Casimir bounds for Fe₁₀ as a polyhedron of 12 triangles and 1 hexagon

All 10 sites are Fe³⁺ (s = 5/2). H = Σ J Sᵢ·Sⱼ over 21 bonds (model values, cm⁻¹):
J = 50 on 1–2, 1–3, 4–5, 4–7, 5–6, 6–7, 8–9, 9–10
J = 20 on 2–6, 3–4, 4–10, 5–7, 6–8
J = 10 on 1–5, 2–3, 2–5, 3–5, 7–8, 7–9, 7–10, 8–10
Bound E₀, the lowest of its 6.0×10⁷ energies, by splitting H into solvable pieces.

Bounds are rounded outwards (lower ones down, upper ones up). Gaps, the slack and its shares come from the printed numbers.

If H is a sum of pieces, E₀ is at least the sum of their lowest eigenvalues. S(A) sums the spins on the sites A, so S(A)² = Σ s(s+1) + 2Σ Sᵢ·Sⱼ. Two such spins of sizes a and b, coupled to c (written a ⊗ b → c), have S(A)·S(B) = [c(c+1) − a(a+1) − b(b+1)]/2. Images are under the 4 symmetries generated by (2 3)(4 6)(8 10) and (1 9)(2 8)(3 10)(5 7).

Minimizing each bond, E₀ ≥ −8×50×(5/2)×(5/2 + 1) − 8×10×(5/2)×(5/2 + 1) − 5×20×(5/2)×(5/2 + 1) = −5075. That would need S₅·S(1,2,3,4,6,7) = −6×8.75 = −52.5, below its minimum −40.

A star is a site with some of its neighbours. A linear program shares the couplings among stars:
  10 S₅·S(1,2,3,4,6,7) ≥ −10×(5/2)×(15 + 1) = −400; likewise S₇·S(4,5,6,8,9,10)
  20 S₄·S(3,5,7,10) ≥ −20×(5/2)×(10 + 1) = −550; likewise S₆·S(2,5,7,8)
  45 S₁·S(2,3) ≥ −45×(5/2)×(5 + 1) = −675; likewise S₉·S(8,10)
  5 S₂·S(1,3) ≥ −5×(5/2)×(5 + 1) = −75; likewise S₃·S(1,2), S₈·S(9,10) and S₁₀·S(8,9)
  20 S₅·S(4,6) ≥ −20×(5/2)×(5 + 1) = −300; likewise S₇·S(4,6)
Pairs in several pieces get their full J: 45 + 5 = 50 on 1–2; 2×5 = 10 on 2–3; 2×20 + 10 = 50 on 4–5; 2×10 = 20 on 5–7 (and pairs equivalent by symmetry). So E₀ ≥ −2×400 − 2×550 − 2×675 − 4×75 − 2×300 = −4150. No weights do better: ⟨Sᵢ·Sⱼ⟩ = −7.5 on 1–2, 1–3, 2–3, 4–5, 4–7, 5–6, 6–7, 8–9, 8–10, 9–10; −6.25 on 1–5, 2–5, 2–6, 3–4, 3–5, 4–10, 5–7, 6–8, 7–8, 7–9, 7–10 obeys all such inequalities at this energy. But it makes S(1,2,3,5)² = 35 + 2×(−3×7.5 − 3×6.25) = −47.5, below its minimum 0.

Adding triangles and tetrahedra:
  10 S₁·S(2,3,5) ≥ −10×(5/2)×(15/2 + 1) = −212.5; likewise S₉·S(7,8,10)
  10 S₄·S(3,5,7) ≥ −10×(5/2)×(15/2 + 1) = −212.5; likewise S₄·S(5,7,10), S₆·S(2,5,7) and S₆·S(5,7,8)
  30 S₁·S(2,3) ≥ −30×(5/2)×(5 + 1) = −450; likewise S₉·S(8,10)
  5 S(1,2,3)² ≥ 5×(1/2)×(3/2) = 3.75; likewise S(8,9,10)²
  5 S(2,5,6)² ≥ 5×(1/2)×(3/2) = 3.75; likewise S(3,4,5)², S(4,7,10)² and S(6,7,8)²
  10 S₄·S(5,7) ≥ −10×(5/2)×(5 + 1) = −150; likewise S₆·S(5,7)
  5 S(4,5,7)² ≥ 5×(1/2)×(3/2) = 3.75; likewise S(5,6,7)²
Pairs in several pieces get their full J: 30 + 2×10 = 50 on 1–2; 2×10 = 20 on 2–6, 5–7; 5×10 = 50 on 4–5 (and pairs equivalent by symmetry). Subtract the squares' s(s+1) terms, 120×8.75 = 1050. So E₀ ≥ −2×212.5 − 4×212.5 − 2×450 + 2×3.75 + 4×3.75 − 2×150 + 2×3.75 − 1050 = −3495. Bicliques such as S(2,5)·S(1,3,6) gain nothing.

S(A)², S(B)² and S(A)·S(B) commute, so mixed pieces are solvable too, bonded or not:
  10 S₁·S(2,3,5) + 1.7 S(2,3,5)² is least at 5/2 ⊗ 13/2 → 4: 10×(−18.75) + 1.7×48.75 = −104.625 [2 images]
  20 S₄·S(3,5,7) + 3.3 S(3,5,7)² is least at 5/2 ⊗ 15/2 → 5: 20×(−21.25) + 3.3×63.75 = −214.625 [4 images]
  40 S₁·S(2,3) + 3.3 S(2,3)² is least at 5/2 ⊗ 5 → 5/2: 40×(−15) + 3.3×30 = −501 [2 images]
  10 S₄·S(5,7) − 1.6 S(5,7)² is least at 5/2 ⊗ 5 → 5/2: 10×(−15) − 1.6×30 = −198 [2 images]
  −6.6 S₂·S₇ ≥ −6.6×(5/2)×(5/2) = −41.25; likewise S₃·S₇, S₅·S₈ and S₅·S₁₀
Pairs in several pieces get their full J: 40 + 10 = 50 on 1–2; 6.6 + 3.4 = 10 on 2–3, 2–5; 6.6 − 6.6 = 0 on 2–7; 2×20 + 10 = 50 on 4–5; 4×6.6 − 2×3.2 = 20 on 5–7 (and pairs equivalent by symmetry). Subtract the squares' s(s+1) terms, 56.6×8.75 = 495.25. So E₀ ≥ −2×104.625 − 4×214.625 − 2×501 − 2×198 − 4×41.25 − 495.25 = −3126.

Any state's mean energy bounds E₀ from above. A collinear state with 2, 3, 5, 7, 8, 10 down frustrates 2–3, 2–5, 3–5, 5–7, 7–8, 7–10, 8–10 and gives −8×312.5 − 4×125 − 2×62.5 + 6×62.5 + 125 = −2625. In a coupled state Sᵢ acts as gᵢS(A) (projection theorem), with g = 1 at first. Joining A to B adds the energy K times the product S(A)·S(B), where K = Σ J gᵢgⱼ over the bonds between them:
  Align S(2,3) to 5: g = 1/2, inner bonds 10×6.25 = 62.5.
  Align S(4,6) to 5: g = 1/2.
  Align S(5,7) to 5: g = 1/2, inner bonds 20×6.25 = 125.
  Align S(8,10) to 5: g = 1/2, inner bonds 10×6.25 = 62.5.
  S(8,10) with S₉, 5 ⊗ 5/2 → 5/2: product (8.75 − 30 − 8.75)/2 = −15, K = 2×50×(1/2) = 50, energy −750; g scales by (30 − 15)/8.75 = 12/7 and −5/7.
  S₁ with S(2,3), 5/2 ⊗ 5 → 5/2: product (8.75 − 8.75 − 30)/2 = −15, K = 2×50×(1/2) = 50, energy −750; g scales by (8.75 − 15)/8.75 = −5/7 and 12/7.
  S(1,2,3) with S(8,9,10), 5/2 ⊗ 5/2 → 5: product (30 − 8.75 − 8.75)/2 = 6.25, K = 0, energy 0; g scales by 1/2 and 1/2.
  S(1,2,3,8,9,10) with S(5,7), 5 ⊗ 5 → 10: product (110 − 30 − 30)/2 = 25, K = 2×10×(−5/14)×(1/2) + 4×10×(3/7)×(1/2) = 5, energy 125; g scales by 1/2 and 1/2.
  S(1,2,3,5,7,8,9,10) with S(4,6), 10 ⊗ 5 → 5: product (30 − 110 − 30)/2 = −55, K = 4×20×(3/14)×(1/2) + 4×50×(1/4)×(1/2) = 235/7, energy −12925/7.
So E₀ ≤ 2×62.5 + 2×125 − 2×750 − 12925/7 = −20800/7, with S = 5.

method | certified E₀ | relative gap to −3027.8
21 bonds | ≥ −5075.0 | 68%
+ 188 stars | ≥ −4150.0 | 37%
+ 16 triangles and tetrahedra | ≥ −3495.0 | 15%
+ 23 bicliques | ≥ −3495.0 | 15%
14 pieces as above | ≥ −3126.0 | 3.2%
best mixed pieces found (0.4 s) | ≥ −3125.1 | 3.2%
SDP, ⟨O†O⟩ ≥ 0 for O linear in the spins (16 moments, <0.1 s) | ≥ −3675.1 | 21%
SDP, O quadratic (308 moments, 0.3 s) | ≥ −3031.6 | 0.13%
collinear | ≤ −2625.0 | 13%
coupled | ≤ −2971.4 | 1.9%
matrix-product state (80 multiplets kept, S = 5, 2 s) | ≤ −3027.8 | 0

Uncertified ⟨Sᵢ·Sⱼ⟩, averaged over images, in the matrix-product state (coupled state in brackets): −7.42 (−7.50) on 1–2, −5.27 (−4.46) on 1–5, 6.20 (6.25) on 2–3, 5.53 (5.36) on 2–5, −5.90 (−5.89) on 2–6, −7.18 (−6.88) on 4–5, 6.25 (6.25) on 5–7. The last split's slack, −3027.8 + 3126 = 98.2, divides among its pieces by how far their means in that state (from unrounded correlations) exceed their minima:
piece | mean | minimum | share with images
20 S₄·S(3,5,7) + 3.3 S(3,5,7)² | −204.5 | −214.625 | 41%
−6.6 S₂·S₇ | −36.3 | −41.25 | 20%
10 S₁·S(2,3,5) + 1.7 S(2,3,5)² | −97.9 | −104.625 | 14%
10 S₄·S(5,7) − 1.6 S(5,7)² | −191.6 | −198 | 13%
40 S₁·S(2,3) + 3.3 S(2,3)² | −495.3 | −501 | 12%